Free energy of the Ising antiferromagnet on the square lattice with third neighbours

The infinite square lattice with third neighbours has a site at each integer (x,y). Sites that differ by (1,0) or (0,1) share a bond of type 1, and those that differ by (2,0) or (0,2) share a bond of type 2. Each site has a spin + or −, and δᵢⱼ is 1 for equal spins and 0 otherwise. The Boltzmann weight has a factor (1/2)^δᵢⱼ for each bond of type 1 and (10/11)^δᵢⱼ for each bond of type 2. Up to a shift of the energy's zero, that is H = −ΣJσᵢσⱼ with βJ₁ = −0.347 and βJ₂ = −0.048. Z sums these weights on a box of N sites with free boundaries. Bound p = lim (ln Z)/N, which is −βf per site.

Bounds are rounded outwards (lower ones down, upper ones up). Gaps and percentages come from the printed numbers.

Label sublattices by x + y mod 2, and give the states +, − independent probabilities (5/6, 1/6) on sublattice 0; (1/6, 5/6) on sublattice 1. By Gibbs–Bogoliubov, p is at least any state's entropy plus its mean log weight, here 0.4506 + (5/9) ln(1/2) + (13/9) ln(10/11), so p ≥ −0.0722.

Order the sites by y, then x, and write the weight as a product of one factor W per site, which depends on that site and on a few earlier ones, its shield. Summing over the last site turns its W into a number R(shield), and so on backwards, so each site multiplies Z by between min R and max R. Moving a positive factor from some sites in one W to their translates in another leaves p unchanged, and can make R more even. Site 0 is the origin, and its shield is the first k of 1, 2, … = (−1,0), (−2,0), (0,−1), (0,−2), (1,−1), (2,−1), (1,−2), (3,−1), (2,−2), (−1,−1), (4,−1), (−3,0), (3,−2), (−2,−1). Shield states are listed up to reversing all spins.

With nothing moved, only the sites that interact with site 0 matter.
W = (1/2)^(δ₀₁ + δ₀₃) · (10/11)^(δ₀₂ + δ₀₄), so R(++++) = 25/121 + 1 = 146/121, R(+++−) = R(+−++) = 5/22 + 10/11 = 25/22, R(++−+) = R(+−−−) = 50/121 + 1/2 = 221/242, R(++−−) = R(+−−+) = 2×5/11 = 10/11, R(+−+−) = 1/4 + 100/121 = 521/484.
Hence 10/11 ≤ e^p ≤ 146/121, and −0.096 ≤ p ≤ 0.188.

At k = 5, move factors from 1,2 to 0,1; 1,3 to 0,5; 3,4 to 0,3; 3,5 to 1,0 and 2,3 to 1,5.
W = (1/2)^(δ₀₁ + δ₀₃) · (10/11)^(δ₀₂ + δ₀₄) · (26/25)^(δ₀₁ − δ₁₂) · (11/9)^(δ₀₅ − δ₁₃) · (29/28)^(δ₀₃ − δ₃₄) · (15/16)^(δ₀₁ − δ₃₅) · (20/19)^(δ₁₅ − δ₂₃), so R(+++++) = 1.017, R(++++−) = 1.033, R(+++−+) = 0.9983, R(+++−−) = 1.002, R(++−++) = 1.023, R(++−+−) = 0.413 + 0.649 = 1.062, R(++−−+) = 0.9894, R(++−−−) = 1.009, R(+−+++) = 1.055, R(+−++−) = 1.059, R(+−+−+) = 1.043, R(+−+−−) = 1.033, R(+−−++) = 1.012, R(+−−+−) = 1.032, R(+−−−+) = 0.5753 + 0.4132 = 0.9885, R(+−−−−) = 0.9888.
Hence, rounding outwards, 0.9885 ≤ e^p ≤ 1.063, and −0.012 ≤ p ≤ 0.062.

Next, arbitrary moved factors are optimized for each side separately, the lower one by a local search. The upper bound is then the Markov entropy decomposition, which replaces the entropy per site by that of a site given its shield. Gaps are relative to Δ = p + 0.0953, the gain over uniformly random states, which is 0.119 at the midpoint of the best bounds.
k | shield states | p ≥ | p ≤ | gap/Δ | time
4 | 8 | −0.096 | 0.100 | 165% | 0.07 s
5 | 16 | −0.002 | 0.047 | 41% | 0.06 s
6 | 32 | 0.011 | 0.035 | 20% | 0.08 s
7 | 64 | 0.0199 | 0.0296 | 8.2% | 0.08 s
8 | 128 | 0.0200 | 0.0279 | 6.6% | 0.1 s
10 | 512 | 0.0227 | 0.0247 | 1.7% | 0.2 s
12 | 2,048 | 0.0229 | 0.0244 | 1.3% | 1 s
14 | 8,192 | 0.02358 | 0.02384 | 0.22% | 24 s

Adding (1,−1) at k = 5 divides the gap by 4.0, while adding (3,−1) at k = 8 removes 19% of it. The table's lower bounds first beat the product state's at k = 5. The Bethe approximation, 0.02474, lies 0.76% of Δ above the best upper bound. At k = 10, the upper bound is 0.188 with nothing moved, no better with one-site factors, 0.0255 with pairs, no better with triples and 0.0247 with four-site factors, as with all factors.

The local distribution that attains the k = 14 upper bound has, uncertified, ⟨δᵢⱼ⟩ = 0.318 on type 1 and ⟨δᵢⱼ⟩ = 0.557 on type 2, against 0.278 and 0.722 in the product state. With the weight (10/11)^(δᵢⱼ) changed to w^(δᵢⱼ), the bounds on p are these.
w | product state ≥ | k = 10 ≥ | k = 10 ≤
3/4 | −0.288 | −0.180 | −0.166
5/6 | −0.183 | −0.0713 | −0.0662
7/8 | −0.125 | −0.0188 | −0.0166
10/11 | −0.073 | 0.0227 | 0.0247
11/10 | 0.239 | 0.233 | 0.276
6/5 | 0.398 | 0.333 | 0.417